A Schur complement for the quantum dimer model on a graph of ten sites and 15 bonds

The bonds ⟨ij⟩ are 1–2, 1–3, 2–4, 2–5, 3–5, 3–6, 3–7, 4–7, 4–8, 5–8, 5–9, 6–9, 6–10, 7–10, 8–10. The states are the coverings of all sites by disjoint bonds. Each way of re-pairing two dimers has amplitude −t, and adds v to the energy of the covering that allows it. Enclose the lowest eigenvalue E₀ for
  (a) t = 2; v = 3
  (b) t = 1; v = 5
  (c) t = 2; v = 5

Bounds, including intermediate ones, are rounded outwards (lower ones down, upper ones up). Percentages come from the rounded numbers as printed.

(a) No off-diagonal element is positive, so by Perron–Frobenius some ground state is nonnegative and has every symmetry. Up to the site permutation (1 9)(2 6)(3 5)(4 10)(7 8), the amplitudes (with their weights) are ψ₁ on [1–2 3–5 4–7 6–9 8–10] (1), ψ₂ on [1–2 3–5 4–8 6–9 7–10] (1), ψ₃ on [1–2 3–6 4–7 5–9 8–10] (2), ψ₄ on [1–2 3–6 4–8 5–9 7–10] (2), ψ₅ on [1–2 3–7 4–8 5–9 6–10] (2). The weight w counts the configurations that share an amplitude. H is symmetric for the squared norm Σ wψ², and ⟨H⟩ = Σ wψ(Hψ)/Σ wψ². On the amplitudes, H acts as
  (Hψ)₁ = 9ψ₁ − 2ψ₂ − 4ψ₃
  (Hψ)₂ = −2ψ₁ + 9ψ₂ − 4ψ₄
  (Hψ)₃ = −2ψ₁ + 6ψ₃ − 2ψ₄
  (Hψ)₄ = −2ψ₂ − 2ψ₃ + 9ψ₄ − 2ψ₅
  (Hψ)₅ = −2ψ₄ + 3ψ₅

Single out ψ₅, which has the lowest diagonal entry. Call its index a, and write Hₐₖ for the coefficient of ψₖ in (Hψ)ₐ. The block Q of the other amplitudes has no positive off-diagonal element. So for any positive vector u, it exceeds the diagonal matrix of the ratios dₖ = (Qu)ₖ/uₖ by a sum of squares. Eliminating those amplitudes then proves H ≥ E, if E is below every dₖ and Σₖ HₐₖHₖₐ/(dₖ − E) ≤ Hₐₐ − E. With u = (1, …, 1) the ratios are 3, 3, 2, 5, and E = 1.76 passes:
  4/(5 − 1.76) ≤ 1.2346 ≤ 3 − 1.76 = 1.24.

With u = (11, 12, 13, 15) the ratios are 23/11, 13/6, 2, 17/3, and E = 1.92 passes:
  4/(17/3 − 1.92) ≤ 1.0677 ≤ 3 − 1.92 = 1.08.

For an upper bound, ψ = (8, 9, 10, 12, 23) has Hψ = (14, 17, 20, 24, 45) and ⟨H⟩ = (112 + 153 + 400 + 576 + 2070)/(64 + 81 + 200 + 288 + 1058) = 3311/1691 ≤ 1.9581. Second-order perturbation theory, Hₐₐ − Σₖ HₐₖHₖₐ/(Hₖₖ − Hₐₐ), gives 3 − 2/3 ≈ 2.333, provably too high.

Hence 1.92 ≤ E₀ ≤ 1.9581, a gap of 3.7% of the trial energy's depth below the best unsymmetrized configuration (at 3). Numerically (uncertified) E₀ ≈ 1.9577, so the lower bound has 99% of the slack.

(b) Now
  (Hψ)₁ = 15ψ₁ − ψ₂ − 2ψ₃
  (Hψ)₂ = −ψ₁ + 15ψ₂ − 2ψ₄
  (Hψ)₃ = −ψ₁ + 10ψ₃ − ψ₄
  (Hψ)₄ = −ψ₂ − ψ₃ + 15ψ₄ − ψ₅
  (Hψ)₅ = −ψ₄ + 5ψ₅

Single out ψ₅. With u = (1, …, 1) the ratios are 12, 12, 8, 13, and E = 4.87 passes:
  1/(13 − 4.87) ≤ 0.1231 ≤ 5 − 4.87 = 0.13.

With u = (1, 1, 1, 4) the ratios are 12, 6, 5, 29/2, and E = 4.89 passes:
  1/(29/2 − 4.89) ≤ 0.1041 ≤ 5 − 4.89 = 0.11.

For an upper bound, ψ = (0, 1, 1, 3, 29) has Hψ = (−3, 9, 7, 14, 142) and ⟨H⟩ = (9 + 14 + 84 + 8236)/(1 + 2 + 18 + 1682) = 8343/1703 ≤ 4.8991. Second-order perturbation theory gives 5 − 1/10 = 4.9, provably too high.

Hence 4.89 ≤ E₀ ≤ 4.8991, a gap of 9.0% of the trial energy's depth below the best unsymmetrized configuration (at 5). Numerically E₀ ≈ 4.89681, so the lower bound has 75% of the slack.

(c) Now
  (Hψ)₁ = 15ψ₁ − 2ψ₂ − 4ψ₃
  (Hψ)₂ = −2ψ₁ + 15ψ₂ − 4ψ₄
  (Hψ)₃ = −2ψ₁ + 10ψ₃ − 2ψ₄
  (Hψ)₄ = −2ψ₂ − 2ψ₃ + 15ψ₄ − 2ψ₅
  (Hψ)₅ = −2ψ₄ + 5ψ₅

Single out ψ₅. With u = (1, …, 1) the ratios are 9, 9, 6, 11, and E = 4.39 passes:
  4/(11 − 4.39) ≤ 0.6052 ≤ 5 − 4.39 = 0.61.

With u = (2, 2, 2, 3) the ratios are 9, 7, 5, 37/3, and E = 4.49 passes:
  4/(37/3 − 4.49) ≤ 0.5100 ≤ 5 − 4.49 = 0.51.

For an upper bound, ψ = (2, 3, 3, 7, 30) has Hψ = (12, 13, 12, 33, 136) and ⟨H⟩ = (24 + 39 + 72 + 462 + 8160)/(4 + 9 + 18 + 98 + 1800) = 2919/643 ≤ 4.5397. Second-order perturbation theory gives 5 − 2/5 = 4.6, provably too high.

Hence 4.49 ≤ E₀ ≤ 4.5397, a gap of 11% of the trial energy's depth below the best unsymmetrized configuration (at 5). Numerically E₀ ≈ 4.5389, so the lower bound has 98% of the slack.